Bosons with three-body repulsion on the ruby lattice at filling 1/2

Each site of the infinite ruby lattice (the 3.4.6.4 tiling) holds any number of bosons, n = b†b. A site has 2 hexagon bonds and 2 triangle bonds.
H = −Σ_hexagon K_ij − 2 Σ_triangle K_ij + Σ u_i, with K_ij = b_i†b_j + h.c. and u = −½n(n − 1) + 2n(n − 1)(n − 2).
Bound e, the lowest energy per site at mean density ⟨n⟩ = 1/2.

Bounds and percentage ranges are rounded outwards (lower ends down, upper ends up). Gaps and other percentages come from the printed numbers.

Anderson's bound writes H as a sum of overlapping cluster Hamiltonians h, each at least its lowest level. A chemical potential handles the density: replacing u by v = u + 6.26n shifts e by 3.13. Each h conserves N = Σ n, so small N can be diagonalized (levels at or near the minimum are rounded down, to certified floors). For the tail of large N, h is bounded by a sum of one-site floors, since ±K_ij ≤ n_i + n_j.
A hexagon bond has h = −K₁₂ + (1/6)(v₁ + v₂). On |1, 1⟩, |2, 0⟩ (symmetrized) it is [313/150, −2; −2, 1.92]. For N = 0…4 the lowest levels are 0, 0.043, 0.002, 0.275, 1.022. For whole n the floor is (1/3)n³ − (13/12)n² + (119/150)n ≥ 2n − 4.37 on each end, so h ≥ 2N − 8.74, which is at least 1.26 from N = 5 on.
A triangle bond has 2 times the h of a hexagon bond.
So e ≥ −3.13 + 0 + 0 ≥ −3.130.

For the star of bonds around a site, let h be 0.53u + 3.04n at the centre, plus the mean of 0.17u + 0.99n − K over its 2 hexagon neighbours, plus the mean of 0.3u + 2.01n − 2K over its 2 triangle neighbours. For N = 0…6 the lowest levels are 0, 0.008, −0.0266, −0.0273, 0.032, 0.168, 0.396, and none is below 0.741 from there to N = 11. For whole n the floor is 1.06n³ − 3.445n² + 2.425n ≥ n − 2.45 on the centre, 0.17n³ − 0.5525n² + 0.3775n ≥ n − 2.25 on each of 2 tips and 0.3n³ − 0.975n² + 0.68n ≥ n − 2.14 on each of 2 tips, so h ≥ N − 11.23, which is at least 0.77 from N = 12 on. The stars add up to H with u replaced by u + 6.04n, so e ≥ −3.02 − 0.0273 ≥ −3.048.

Trial states bound e from above. The best Gutzwiller product of one-site states that was found has probabilities P(0), P(1), … ≈ 0.594, 0.317, 0.083, 0.006, <0.001, … with |⟨b⟩| = 0.70. From its unrounded amplitudes, on-site energy −0.029 and hopping −2.957 give e ≤ −2.986. Products of clusters of 2 sites, holding 1/6 of the hexagon bonds and 1/3 of the triangle bonds, give −2.988. Those of 3 sites, holding all the triangle bonds, give −2.996.

In the table, a cluster's bonds first have equal weights within a class, each with its share of its ends. Then each u, n and bond gets its own weight. The chemical potential is optimized for every entry. Sectors up to the listed N (lower for a row's smaller clusters) are certified one by one, on symmetric states, which hold the lowest level by Perron–Frobenius. A star's rim is the bonds among its tips. Gaps from the reweighted bounds to −2.996 are relative to T = 2.96, the size of the hopping energy in the cluster product.
clusters | sites | N ≤ | states in the largest sector | e ≥ (equal) | e ≥ (reweighted) | gap | seconds
bonds | 2, 2 | 24 | 13 | −3.128 | −3.128 | 4.5% | 0.1
triangles + hexagon bonds | 3, 2 | 8 | 10 | −3.114 | −3.089 | 3.1% | 0.05
4-rings | 4 | 10 | 76 | −3.067 | −3.067 | 2.4% | 0.04
stars | 5 | 13 | 756 | −3.048 | −3.047 | 1.7% | 0.4
stars with their rims | 5 | 13 | 756 | −3.048 | −3.047 | 1.7% | 0.4

For the stars with their rims, leaving the weights of n, of u or of the bonds unoptimized gives −3.047, −3.047 or −3.047. With all weights free, also making equivalent sites agree on every P(n) up to n = 4 adds nothing visible. At the reweighted optimum (−3.047) the 5-site cluster has N = 2 and 3 with weights 0.50 and 0.50, and P(n) ≈ 0.576, 0.349, 0.073, 0.002, <0.001, … on a site of degree 4, against 0.591, 0.322, 0.082, 0.005, <0.001, … in the cluster product. Thus −3.047 ≤ e ≤ −2.996, and the Gutzwiller bound is too high by 0.33% to 2.1% of T.

With the hopping scaled by s, using reweighted stars with their rims:
s | e ≥ | Gutzwiller e ≤ | its largest |⟨b⟩|
1/4 | −0.819 | −0.793 | 0.69
1/2 | −1.556 | −1.515 | 0.70
3/4 | −2.301 | −2.248 | 0.70
5/4 | −3.795 | −3.726 | 0.70
3/2 | −4.543 | −4.469 | 0.70
2 | −6.041 | −5.957 | 0.70
As e is concave in s, the true hopping energy at s = 1 is at least (−6.041 + 2.996)/1 = −3.045 and at most (−2.996 + 0.819)/0.75 < −2.902.